Band minimum with Rashba spin–orbit coupling and a Zeeman term, in a hexagonal lattice with plane group p6

A spin-½ particle in the infinite plane has H = p² + 1.5 p₁σy − 1.5 p₂σx + 0.3 σz + V, where p₁ and p₂ are the components of −i∇ along ∇x and across it (on the side of ∇y), and

V = 0.4 C₁ + 0.3 C₂ + 0.1 C₃ + 0.2 C₄
C₁ = cos x + cos y + cos(x − y)
C₂ = cos(2x − y) + cos(x − 2y) + cos(x + y)
C₃ = cos(3x − y) + cos(2x − 3y) + cos(x + 2y)
C₄ = cos(3x − 2y) + cos(2x + y) + cos(x − 3y)

The coordinates are the phases bᵢ·r of the cell's reciprocal basis, so ∇² = ∂x² + ∂x∂y + ∂y², with energies in units of ħ²b₁²/2m. Reciprocal vectors G = (h, j) have integer entries, and |G|² = h² + hj + j². Bound its least energy E₁ over all Bloch vectors.

Bounds are rounded outwards (lower ones down, upper ones up), and squared distances are rounded up. Percentages come from the printed numbers.

Term by term V ≥ −(0.4×3 + 0.3×3 + 0.1×3 + 0.2×3) = −3, and subdividing the cell proves V ≥ v = −1.01. First bound E₀, the least energy of p² + V, whose eigenfunction is positive and so fully symmetric.

function | t = p² | mean square
f₁ = 1 | 0 | 1
f₂ = cos x + cos y + cos(x − y) | 1 | 3/2
f₃ = cos(2x − y) + cos(x − 2y) + cos(x + y) | 3 | 3/2
f₄ = cos 2x + cos 2y + cos(2x − 2y) | 4 | 3/2
f₅ = cos(3x − y) + cos(2x − 3y) + cos(x + 2y) | 7 | 3/2
f₆ = cos(3x − 2y) + cos(2x + y) + cos(x − 3y) | 7 | 3/2
f₇ = cos 3x + cos 3y + cos(3x − 3y) | 9 | 3/2
f₈ = cos(4x − 2y) + cos(2x − 4y) + cos(2x + 2y) | 12 | 3/2
f₉ = cos(4x − y) + cos(3x − 4y) + cos(x + 3y) | 13 | 3/2
f₁₀ = cos(4x − 3y) + cos(3x + y) + cos(x − 4y) | 13 | 3/2

C₁f₁ = f₂
C₂f₁ = f₃
C₃f₁ = f₅
C₄f₁ = f₆
Vf₁ = 0.4 f₂ + 0.3 f₃ + 0.1 f₅ + 0.2 f₆
C₁f₂ = (3/2) f₁ + f₂ + f₃ + (1/2) f₄
C₂f₂ = f₂ + f₄ + (1/2) f₅ + (1/2) f₆
C₃f₂ = (1/2) f₃ + (1/2) f₄ + (1/2) f₆ + (1/2) f₇ + (1/2) f₈ + (1/2) f₉
C₄f₂ = (1/2) f₃ + (1/2) f₄ + (1/2) f₅ + (1/2) f₇ + (1/2) f₈ + (1/2) f₁₀
Vf₂ = 0.6 f₁ + 0.7 f₂ + 0.55 f₃ + 0.65 f₄ + 0.25 f₅ + 0.2 f₆ + 0.15 f₇ + 0.15 f₈ + 0.05 f₉ + 0.1 f₁₀

Orthogonal to f₁ and f₂, p² + V ≥ t + v ≥ 3 − 1.01 = 1.99. So E = −0.169 is a lower bound if the Schur complement of p² + V − E on f₁ and f₂ is nonnegative. Each other function lowers that by at most the product of its couplings over t + v − E, which leaves [[a, b], [b, c]], with
a = 0.169 − 0.135/2.159 − 0.075/6.159 ≥ 0.0942
c = 2.8035 − 0.45375/2.159 − 0.63375/3.159 − 0.15375/6.159 − 0.03375/8.159 − 0.03375/11.159 − 0.01875/12.159 ≥ 2.359
|b| = |0.6 − 0.2475/2.159 − 0.0975/6.159| ≤ 0.4696
As a > 0 and ac ≥ b², E₀ ≥ −0.169. From above, f₁ + u f₂ has energy (1.2 u + 2.55 u²)/(1 + 1.5 u²), and u = −0.22 gives E₀ ≤ −0.131. More functions give −0.1599 ≤ E₀ ≤ −0.1598.

Without V the least energy is min [p² − √(2.25 p² + 0.09)] = −0.6025, so E₁ ≥ −1.613. Multiplying the minimizing spinor plane wave by that eigenfunction gives E₁ ≤ E₀ − 0.6025 ≤ −0.762. Completing squares, H = (p₁ + 0.75σy)² + (p₂ − 0.75σx)² − 1.125 + 0.3σz + V. A gauge field, even a matrix one, can't bring the kinetic energy below that of the spinor's modulus, so this diamagnetic inequality gives E₁ ≥ E₀ − 1.125 − 0.3 ≥ −1.585. Or give a share s of p² to the spin terms and the rest to V, and add the two parts' least energies. These rows include the best of s = 0.1, 0.2, …, 0.9:

s | spin part ≥ | lattice part ≥ | E₁ ≥
0.6 | −0.962 | −0.258 | −1.220
0.8 | −0.736 | −0.364 | −1.100

V's symmetries, with the spin turned to match, leave 1/6 of the zone, a triangle with corners Γ = (0, 0), K′ = (2/3, −1/3) and K = (1/3, 1/3). Keep 146 spinor waves, and use H ≥ p² − 1.5 |p| − 1.31 on the rest, with |p| ≥ |G| − max |k|, in a Schur complement at energy 0.4, to get a lower matrix. Cut the domain into cells, and let μ be the lower matrix's least eigenvalue at k, which is at most the lowest band there. For any point c, μ − |k − c|² is concave in k, so its least value at the corners bounds the whole cell. With rounded entries, eight triangles give E₁ ≥ −0.881:

corners | μ there | c | squared distance to c | least difference
Γ, (1/6, −1/12), (1/6, 1/6) | −0.829, −0.847, −0.860 | (0.16, 0.07) | 0.042, 0.023, 0.011 | −0.871
(1/6, −1/12), (1/3, −1/6), (1/6, 1/6) | −0.847, −0.860, −0.860 | (0.25, 0) | 0.021, 0.021, 0.021 | −0.881
(1/6, 1/6), (1/4, 0), (1/3, 1/12) | −0.860, −0.857, −0.856 | (0.23, 0.1) | 0.005, 0.009, 0.010 | −0.866
(1/6, 1/6), (1/3, 1/12), K | −0.860, −0.856, −0.846 | (0.24, 0.24) | 0.017, 0.019, 0.027 | −0.877
(1/4, 0), (1/3, −1/6), (1/3, 1/12) | −0.857, −0.860, −0.856 | (0.33, −0.05) | 0.005, 0.014, 0.019 | −0.875
(1/3, −1/6), (1/2, 0), (1/3, 1/12) | −0.860, −0.840, −0.856 | (0.35, −0.06) | 0.014, 0.036, 0.019 | −0.876
(1/3, −1/6), K′, (1/2, 0) | −0.860, −0.846, −0.840 | (0.47, −0.18) | 0.018, 0.033, 0.039 | −0.879
(1/3, 1/12), (1/2, 0), K | −0.856, −0.840, −0.846 | (0.35, 0.18) | 0.012, 0.028, 0.022 | −0.868

Ritz's value at (3/16, 11/64), found by the bisection below, gives E₁ ≤ −0.859754. The slack is the distance to the best upper bound, as a share of E₀ − E₁ ≈ 0.700. Now bisect the worst cell repeatedly, each half keeping its parent's bound if that is better. Here the corner values and distances aren't rounded.

method | E₁ ≥ | slack | time
diamagnetic | −1.585 | 104% | –
sharing, s = 0.8 | −1.100 | 34% | –
one triangle | −0.951 | 13% | 20 ms
eight triangles | −0.881 | 3.0% | 0.2 s
30 triangles | −0.8632 | 0.49% | 0.8 s
120 triangles | −0.859814 | 0.0086% | 3.3 s

So −0.859814 ≤ E₁ ≤ −0.859754. At Γ the band is at least −0.829, so the minimum isn't there. The spin terms gain between 1.16 and 1.17 times what they do without V. At other couplings:

spin–orbit terms times | E₀ − E₁ | without V | a near-best k
0.5 | [0.327, 0.328] | 0.300 | (0, 0)
1 | [0.699, 0.701] | 0.603 | (0.19, 0.17)
1.5 | [1.440, 1.442] | 1.283 | (0.67, −0.33)